Pair binding on a star with 5 arms in the repulsive Hubbard model, over a range of U

The six sites have one orbital each, and the five bonds are 1–2, 1–3, 1–4, 1–5 and 1–6. The Hamiltonian is H = −t Σ hᵢⱼ + U Σ nᵢ↑nᵢ↓, where hᵢⱼ = Σσ (c†ᵢσ cⱼσ + h.c.) hops along a bond. Here t = 1, so energies are in units of t.

E(N) is the lowest energy of this finite model with N electrons, and Δ = E(4) + E(2) − 2E(3) is negative when a pair binds. What is its sign throughout 4 ≤ U ≤ 12?

Lower bounds are rounded down, and intervals where Δ's sign is proved are rounded inwards. Percentages come from the printed intervals.

The one-electron levels are ±2.236 and 0 (four times), so three free electrons leave an open shell, with one in the four orbitals at 0. Values on a grid prove nothing in between, but each E is a minimum of functions linear in U, and so is concave. It therefore lies above the chord through any two lower bounds, between their points, and below the straight line ⟨H(U)⟩ of any one trial state, whose slope is that state's number of doubly occupied sites. The lower bounds below come from verified Cholesky factorizations (the numbers of multiplets are 36 for N = 2, 90 for N = 3 and 225 for N = 4; 0.1 s in all), and the lines from the lowest state at each point, rounded upwards.

U | E(2) ≥ | line above E(2) | E(3) ≥ | line above E(3) | E(4) ≥ | line above E(4)
4 | −3.7116 | −4.1643 + 0.1133U | −3.5294 | −4.0392 + 0.1275U | −3.3730 | −3.9318 + 0.1398U
5 | −3.6099 | −4.0656 + 0.0912U | −3.4166 | −3.9148 + 0.0997U | −3.2503 | −3.7888 + 0.1078U
6 | −3.5275 | −3.9742 + 0.0745U | −3.3276 | −3.8044 + 0.0795U | −3.1545 | −3.6643 + 0.085U
6.92 | −3.4647 | −3.8977 + 0.0626U | −3.2611 | −3.715 + 0.0657U | −3.0838 | −3.5652 + 0.0696U
8 | −3.4032 | −3.8171 + 0.0518U | −3.1973 | −3.6236 + 0.0534U | −3.0162 | −3.4651 + 0.0562U
10 | −3.3148 | −3.6916 + 0.0377U | −3.1073 | −3.486 + 0.0379U | −2.9220 | −3.3169 + 0.0395U
12 | −3.2492 | −3.5913 + 0.0286U | −3.0420 | −3.3799 + 0.0282U | −2.8541 | −3.2041 + 0.0292U

The lines above the mean of E(2) and E(4) from U = 10 and 12 meet at U ≈ 10.9845, at a height of −3.0802. The rival chord, under E(3), is at −3.0752 there and clears both ends too, so Δ < 0 on that whole interval. The points were chosen one at a time, each near the middle of a long stretch that was still open. Using every interval's chords and the lines from its two ends, they decide this much:

point added | proved | share of the range left open
4 and 12 | Δ < 0 on (4, 4.18) and (11.73, 12) | 94%
8 | Δ < 0 on (4, 4.28), (7.6, 8.77) and (11.11, 12) | 71%
6 | Δ < 0 on (4, 4.48), (5.38, 6.9), (6.95, 8.77) and (11.11, 12) | 41%
10 | Δ < 0 on (4, 4.48), (5.38, 6.9) and (6.95, 12) | 12%
5 | Δ < 0 on (4, 6.9) and (6.942, 12) | 0.53%
6.92 | Δ < 0 on (4, 12) | 0%

Repulsion alone thus binds a pair here: at U = 6, two copies of the cluster gain at least 0.0263 (in units of t) by holding 2 and 4 electrons instead of 3 each.